The anatomy of a DQG certificate for HOS⁺ with S–O at 3.1 Å, (12e, 9o)

The model geometry is Cs, with these bond lengths in Å: S–O 1.54; O–H 0.99. Angle: H–O–S 116°. From there S–O is set to 3.1 Å, the pieces moving rigidly. H is the Coulomb Hamiltonian of 12 electrons in the 9 natural orbitals of a ¹A′ CASSCF/cc-pVDZ solution, with 6 inner orbitals (5 a′, 1 a″) kept full. This finite model is defined by its integrals in double precision, and its lower bounds say nothing about the continuum.

Orbitals (Cs labels; main atomic weights; outer means beyond the valence shells):
1 (a′): S 3p
2 (a′): S 3s
3 (a′): on O; O 2s 85%, O 2p 12%
4 (a′): σ(O–H); O 2p 67%, H 1s 27%
5 (a′): O 2p
6 (a″): π(S–O); S 3p 50%, O 2p 50%
7 (a″): π*(S–O); O 2p 50%, S 3p 50%
8 (a′): partly outer
9 (a′): σ*(O–H); H 1s 61%, O 2p 20%, non-valence 11%

The determinant Φ with occupations |222222000⟩ lies at −472.2128 hartree. E is H's lowest singlet eigenvalue, in millihartree (mEh) from there, and −E will be called the correlation energy. Which spin and symmetry blocks of the D, Q and G conditions carry the lower bound, and which squares hold its slack?

Energy bounds are rounded outwards (lower ones down, upper ones up). The gaps and percentages that follow come from the printed numbers, except the channels' shares in Φ and Ψ, which are rounded to add up to 100%.

⟨H⟩ is linear in the one- and two-electron density matrices (the moments), so its minimum under conditions that every state obeys is a lower bound, here certified in interval arithmetic. The minimizing moments are called the optimum. With annihilators a, occupations n = a†a and their total N, ⟨B†B⟩ ≥ 0 for any linear combination B of monomials aa (D), a†a† (Q) or a†a (G). For aaa (T1) or a†aa (T2), the three-electron terms cancel in ⟨B†B + BB†⟩ ≥ 0. T2′ is ⟨B†B + CC†⟩ ≥ 0, where C is of type a†aa and B adds single annihilators to it. The moments are spin-invariant, and obey the sum rules ⟨X(N − 12)⟩ = ⟨XS_z⟩ = 0 for X = 1 or a†a. So the 12 electrons form 21 singlet and 45 triplet pairs, and the 6 holes 6 and 9. The singlet operators are P(p,q) = (a_p↑a_q↓ + a_q↑a_p↓)/√2, P(p,p) = a_p↑a_p↓ and C(p,q) = (a†_p↑a_q↑ + a†_p↓a_q↓)/√2, and the triplets are represented by R(p,q) = a_p↑a_q↑ and M(p,q) = a†_p↑a_q↓. Each condition thus splits into a singlet and a triplet channel, which are matrices with a row for each operator.

Full CI (1,316 ¹A′ functions) gives a state Ψ with the leading weights |222222000⟩ 0.511, |222220200⟩ 0.456, |222202020⟩ 0.0053, |222200220⟩ 0.0050, |222022002⟩ 0.0045, |222020202⟩ 0.0040 and occupations 2.000, 1.999, 1.999, 1.973, 1.967, 1.056, 0.944, 0.034, 0.028. With such a weight, Φ may lie well above the Hartree–Fock determinant, which would make relative gaps look smaller. Another singlet lies only about 3.8 mEh higher, so an optimum may resemble a mixture of states more than Ψ. Ψ proves E ≤ −301.180 and is numerically exact, so a lower bound's gap to that is its own slack. DQG gives E ≥ −313.60 in 1.2 s, a gap of 12.42 mEh, or 4.1% of the correlation energy.

The multipliers found write H − L = Σ w B†B, with L the bound and w ≥ 0 in mEh, up to the sum rules and the spin average. So in Φ the squares add up to −L = 313.6 mEh. These are the largest, with the leading terms of each normalized B (all such details are uncertified).
block | terms of B that annihilate Φ | its other terms | w | ⟨B†B⟩ in Φ | product
G singlet A′ | 0.48 C(4,9) − 0.43 C(5,8) − 0.29 C(9,9) + … | 0.32 C(1,1) − 0.28 C(4,4) + 0.27 C(7,6) + 0.26 C(2,2) − 0.20 C(3,3) + … | 1821 | 0.091 | 166
G singlet A′ | 0.46 C(4,9) + 0.42 C(5,8) + 0.30 C(4,5) + … | 0.24 C(5,5) − 0.20 C(7,6) − 0.16 C(1,1) − 0.16 C(4,4) + 0.05 C(6,6) + … | 567 | 0.041 | 23.2
Q singlet A′ | 0.60 P†(2,8) − 0.54 P†(6,7) − 0.34 P†(6,6) + … | −0.32 P†(7,7) + … | 186 | 0.10 | 18.6
Q singlet A′ | 0.64 P†(2,8) + 0.39 P†(6,7) + 0.37 P†(6,6) + … | 0.35 P†(7,7) + … | 152 | 0.12 | 18.2
That is 72% of the sum.

In Ψ they add up to the gap, and the bound would be exact if every B annihilated Ψ. These are the largest there.
block | terms of B that annihilate Φ | its other terms | w | ⟨B†B⟩ in Ψ | product
G singlet A′ | 0.48 C(4,9) − 0.43 C(5,8) − 0.29 C(9,9) + … | 0.32 C(1,1) − 0.28 C(4,4) + 0.27 C(7,6) + 0.26 C(2,2) − 0.20 C(3,3) + … | 1821 | 0.0010 | 1.82
G triplet A′ | 0.79 M(4,9) − 0.33 M(3,9) − 0.31 M(5,8) + … | −0.08 M(9,4) + 0.05 M(8,5) − 0.04 M(7,6) + … | 901 | 0.0010 | 0.901
D triplet A′ | 0.82 R(4,9) − 0.56 R(5,8) + … | none above 0.01 | 716 | 0.0012 | 0.859
G singlet A′ | 0.70 C(4,9) + 0.36 C(9,9) − 0.34 C(3,4) + … | 0.33 C(4,4) − 0.15 C(1,1) − 0.12 C(2,2) + 0.08 C(9,4) − 0.07 C(8,5) + … | 930 | 0.00079 | 0.735
That is 35% of the sum.

Each channel's share of those two sums, over all its squares before rounding, and the bound without it:
channel | rows | in Φ | in Ψ | E ≥ without it | factor on the gap
D singlet | 45 | 1% | 4% | −315.32 | ×1.14
D triplet | 36 | < 1% | 8% | −314.47 | ×1.07
Q singlet | 45 | 22% | 20% | −385.6 | ×6.80
Q triplet | 36 | < 1% | 5% | −314.74 | ×1.09
G singlet | 81 | 72% | 47% | −1104 | ×64.6
G triplet | 81 | 5% | 16% | −321.18 | ×1.61

Without the G singlet, the optimum violates G, for example on orbitals 5 [O 2p], 6 [π(S–O)], 7 [π*(S–O)] and 8 [partly outer]. Take B₁ = a†₇↑a₆↑, B₂ = a†₆↓a₇↓ and B₃ = a†₅↑a₈↑.
rounded mean of | Ψ | optimum
B₁†B₁ = n₆↑(1−n₇↑) = n₆↑ − n₆↑n₇↑ | 0.526 | 0.433
B₂†B₂ = (1−n₆↓)n₇↓ = n₇↓ − n₆↓n₇↓ | 0.470 | 0.386
B₃†B₃ = (1−n₅↑)n₈↑ = n₈↑ − n₅↑n₈↑ | 0.015 | 0.252
B₁†B₂ = a†₆↑a₇↑a†₆↓a₇↓ = a†₆↑a†₆↓a₇↓a₇↑ | −0.497 | −0.398
B₁†B₃ = a†₆↑a₇↑a†₅↑a₈↑ = −a†₅↑a†₆↑a₈↑a₇↑ | −0.010 | 0.219
B₂†B₃ = a†₇↓a₆↓a†₅↑a₈↑ = −a†₅↑a†₇↓a₈↑a₆↓ | 0.010 | 0.171
For B = B₁ + B₂ − B₃, the last column gives ⟨B†B⟩ = 0.433 + 0.386 + 0.252 − 2×0.398 − 2×0.219 − 2×0.171 = −0.505, against 0.017 in Ψ.

Without the Q singlet, the optimum violates Q, for example on orbitals 5 [O 2p], 6 [π(S–O)] and 7 [π*(S–O)]. Take B₁ = a†₆↑a†₇↓ and B₂ = a†₅↑a†₅↓.
rounded mean of | Ψ | optimum
B₁†B₁ = (1−n₆↑)(1−n₇↓) = 1 − n₆↑ − n₇↓ + n₆↑n₇↓ | 0.001 | 0.011
B₂†B₂ = (1−n₅↑)(1−n₅↓) = 1 − n₅↑ − n₅↓ + n₅↑n₅↓ | 0.011 | −0.014
B₁†B₂ = a₇↓a₆↑a†₅↑a†₅↓ = a†₅↑a†₅↓a₇↓a₆↑ | 0.000 | 0.125
The last column's −0.014 for B₂ is already impossible, and the cross term makes it worse. For B = B₁ − B₂, ⟨B†B⟩ = 0.011 − 0.014 − 2×0.125 = −0.253, against 0.012 in Ψ.

Without the G triplet, the optimum violates G, for example on orbitals 5 [O 2p] and 8 [partly outer]. Take B₁ = a†₈↑a₅↓ and B₂ = a†₅↑a₈↓.
rounded mean of | Ψ | optimum
B₁†B₁ = n₅↓(1−n₈↑) = n₅↓ − n₅↓n₈↑ | 0.979 | 0.943
B₂†B₂ = (1−n₅↑)n₈↓ = n₈↓ − n₅↑n₈↓ | 0.012 | 0.013
B₁†B₂ = a†₅↓a₈↑a†₅↑a₈↓ = −a†₅↑a†₅↓a₈↓a₈↑ | 0.101 | 0.147
In the last column the cross term's size exceeds the Cauchy–Schwarz limit √(0.943×0.013) = 0.111. For B = B₁ − 5B₂, ⟨B†B⟩ = 0.943 + 25×0.013 − 10×0.147 = −0.202, against 0.269 in Ψ.

Without the D singlet, the optimum violates D, for example on orbitals 6 [π(S–O)], 7 [π*(S–O)] and 8 [partly outer]. Take B₁ = a₆↓a₆↑, B₂ = a₇↓a₇↑ and B₃ = a₈↓a₈↑.
rounded mean of | Ψ | optimum
B₁†B₁ = n₆↑n₆↓ | 0.525 | 0.535
B₂†B₂ = n₇↑n₇↓ | 0.470 | 0.461
B₃†B₃ = n₈↑n₈↓ | 0.011 | 0.021
B₁†B₂ = a†₆↑a†₆↓a₇↓a₇↑ | −0.497 | −0.481
B₁†B₃ = a†₆↑a†₆↓a₈↓a₈↑ | −0.001 | −0.030
B₂†B₃ = a†₇↑a†₇↓a₈↓a₈↑ | 0.001 | −0.016
For B = B₁ + B₂ + B₃, the last column gives ⟨B†B⟩ = 0.535 + 0.461 + 0.021 − 2×0.481 − 2×0.030 − 2×0.016 = −0.037, against 0.012 in Ψ.

Without the Q triplet, the optimum violates Q, for example on orbitals 1 [S 3p], 4 [σ(O–H)], 6 [π(S–O)] and 7 [π*(S–O)]. Take B₁ = a†₆↑a†₇↑ and B₂ = a†₁↑a†₄↑.
rounded mean of | Ψ | optimum
B₁†B₁ = (1−n₆↑)(1−n₇↑) = 1 − n₆↑ − n₇↑ + n₆↑n₇↑ | 0.002 | 0.002
B₂†B₂ = (1−n₁↑)(1−n₄↑) = 1 − n₁↑ − n₄↑ + n₁↑n₄↑ | 0.000 | 0.002
B₁†B₂ = a₇↑a₆↑a†₁↑a†₄↑ = a†₁↑a†₄↑a₇↑a₆↑ | 0.000 | 0.014
In the last column the cross term's size exceeds the Cauchy–Schwarz limit √(0.002×0.002) = 0.002. For B = B₁ − B₂, ⟨B†B⟩ = 0.002 + 0.002 − 2×0.014 = −0.024, against 0.002 in Ψ.

Dropping a single symmetry block of G gives these lower bounds, and factors on the gap.
symmetry | rows | singlet | triplet
A′ | 53 | −1104 (×64.6) | −321.18 (×1.61)
A″ | 28 | −314.12 (×1.04) | −313.60 (×1.00)

Adding three-index channels to DQG, one at a time:
added | rows | E ≥ | gap closed | seconds
T1 doublet | 240 | −308.43 | 42% | 2.2
T1 quartet | 84 | −312.78 | 6.6% | 1.3
T2′ doublet | 738 | −301.579 | 97% | 20
T2′ quartet | 324 | −308.96 | 37% | 2.7
all four | 1386 | −301.572 | 97% | 22